Bound states of a tree with seven attractive vertices and two leads

The wires are AB, EH, HJ, IK, LM of length 1; CF, FG, HI, JL of length 2; BC, BE, CD of length 3. Half-infinite leads start at H (two of them). A continuous ψ has the energy ∫ψ′² + Σαψ(vertex)², with α = −1 at B, D, E, F, I, J and L; α = 0 at A, C, G, H, K and M. Count the levels λ = −κ² below the continuum, and bound them.

Bounds on λ and κ are rounded outwards (lower ones down, upper ones up), and for the supersolution κ coth κℓ is rounded down and κ/sinh κℓ up. Percentages and factors come from the printed bounds, and are rounded up.

For given vertex values, named after the vertices, the least energy is approached with ψ linear on the wires and nearly constant on the leads:

A² + 2B²/3 + 7C²/6 − 2D²/3 + E²/3 + G²/2 + 5H²/2 + I²/2 + J²/2 + K² + L²/2 + M² − 2AB − 2BC/3 − 2BE/3 − 2CD/3 − CF − 2EH − FG − HI − 2HJ − 2IK − JL − 2LM
= (A − B)² − (2/3)(D + C/2)² + (1/2)(G − F)² − (1/2)(F + C)² + (11/6)(C − 2B/11)² − (13/33)(B + 11E/13)² + (8/13)(E − 13H/8)² + (K − I)² − (1/2)(I + H)² + (11/8)(H − 8J/11)² − (5/22)(J + 11L/5)² + (8/5)(L − 5M/8)² + (3/8)M².

With five negative squares, there are exactly five negative levels.

Cutting every wire at its midpoint lowers all levels, and forcing ψ = 0 at a vertex's neighbours raises the lowest. Either way, each attractive vertex is left at the centre of a star, whose κ solves one equation.

vertex | cut star | pinned star
B | κ[tanh(κ/2) + 2 tanh(3κ/2)] = 1, κ ≤ 0.589 | unbound: Σ1/ℓ = 5/3 ≥ 1
D | κ[tanh(3κ/2)] = 1, κ ≤ 1.082 | κ[coth(3κ)] = 1, κ ≥ 0.994
E | κ[tanh(κ/2) + tanh(3κ/2)] = 1, κ ≤ 0.816 | unbound: Σ1/ℓ = 4/3 ≥ 1
F | κ[2 tanh(κ)] = 1, κ ≤ 0.772 | unbound: Σ1/ℓ = 1 ≥ 1
I, J, L | κ[tanh(κ/2) + tanh(κ)] = 1, κ ≤ 0.888 | unbound: Σ1/ℓ = 3/2 ≥ 1

So −1.18 ≤ λ₁ ≤ −0.988.

For given vertex values, the least energy plus κ²∫ψ² is a quadratic form. Its matrix Q has the diagonal α + κ×(leads) + Σκ coth κℓ and the off-diagonals −κ/sinh κℓ. At κ = 1, (κ coth κℓ, κ/sinh κℓ) is (1.313, 0.851) for ℓ = 1; (1.037, 0.276) for ℓ = 2; (1.004, 0.100) for ℓ = 3. Rounded down and applied to (1, 1, 2, 50, 1, 1, 1, 1, 1, 1, 1, 1, 1), Q gives

A: 1.313×1 − 0.851×1 = 0.462
B: 2.321×1 − 0.851×1 − 0.100×(2 + 1) = 1.17
C: 3.045×2 − 0.100×(1 + 50) − 0.276×1 = 0.714
D: 0.004×50 − 0.100×2 = 0
E: 1.317×1 − 0.100×1 − 0.851×1 = 0.366
F: 1.074×1 − 0.276×(2 + 1) = 0.246
G: 1.037×1 − 0.276×1 = 0.761
H: 5.663×1 − 0.851×(1 + 1) − 0.276×1 = 3.685
I: 1.350×1 − 0.276×1 − 0.851×1 = 0.223
J: 1.350×1 − 0.851×1 − 0.276×1 = 0.223
K: 1.313×1 − 0.851×1 = 0.462
L: 1.350×1 − 0.276×1 − 0.851×1 = 0.223
M: 1.313×1 − 0.851×1 = 0.462

Such a positive vector with no negative row (a supersolution) makes Q positive semidefinite, so λ₁ ≥ −1. In general Q has one negative pivot for each level below −κ². Take the pivots from A to M.

At κ = 0.999 they are 1.31, 1.77, 3.04, 0.00070, 1.31, 0.930, 0.955, 5.11, 1.33, 1.21, 0.769, 1.29, 0.749, and at 0.998 the negative one is D's −0.00029, so −0.9981 ≤ λ₁ ≤ −0.9960.
At κ = 0.698 they are 1.16, 0.860, 2.19, −0.294, 0.841, 0.519, 0.528, 3.49, 0.908, 0.692, 0.204, 0.737, 0.00068, and at 0.697 the negative ones are D's −0.30 and M's −0.0040, so −0.4873 ≤ λ₂ ≤ −0.4858.
At κ = 0.604 they are 1.12, 0.600, 1.93, −0.384, 0.685, 0.368, 0.295, 2.87, 0.786, 0.511, −0.056, 0.793, 0.00049, and at 0.603 the negative ones are D's −0.39, K's −0.060 and M's −0.018, so −0.3649 ≤ λ₃ ≤ −0.3636.
At κ = 0.534 they are 1.09, 0.419, 1.72, −0.450, 0.545, 0.258, 0.0064, 1.33, 0.640, −0.051, 3.53, 0.455, −0.907, and at 0.533 the negative ones are D's −0.45, H's −5.2, K's −0.050 and M's −0.38, so −0.2852 ≤ λ₄ ≤ −0.2840.
At κ = 0.442 they are 1.06, 0.202, 1.33, −0.539, 0.188, 0.066, −2.31, −0.351, 1.24, 2.17, −0.105, 0.950, 0.078, and at 0.441 the negative ones are D's −0.54, G's −2.6, H's −0.47, K's −0.12 and M's −0.013, so −0.19537 ≤ λ₅ ≤ −0.19448.

Against those upper bounds, κ² of the deepest cut stars overstates the binding energies by at most 18%, 63%, a factor of 2.2, a factor of 2.8 and a factor of 3.5, and the supersolution, with κ set just above the numerical ground state's, overstates the first by at most 0.41%.

With R the inverse of the zero-energy form's matrix, changing one α by −1/Rᵥᵥ makes that form singular, and a level passes through zero.

vertex | α | Rᵥᵥ | the count becomes
A | 0 | 14/3 | 6 for α < −3/14 ≈ −0.214
B | −1 | 11/3 | 6 for α < −14/11 ≈ −1.27
C | 0 | 2/3 | 6 for α < −3/2
D | −1 | −4/3 | 4 for α ≥ −1/4
E | −1 | 26/3 | 6 for α < −29/26 ≈ −1.12
F | −1 | −4/3 | 4 for α ≥ −1/4
G | 0 | 2/3 | 6 for α < −3/2
H | 0 | 8/3 | 6 for α < −3/8 ≈ −0.375
I | −1 | 2/3 | 6 for α < −5/2
J | −1 | 11/3 | 6 for α < −14/11 ≈ −1.27
K | 0 | 5/3 | 6 for α < −3/5
L | −1 | 5/3 | 6 for α < −8/5
M | 0 | 8/3 | 6 for α < −3/8 ≈ −0.375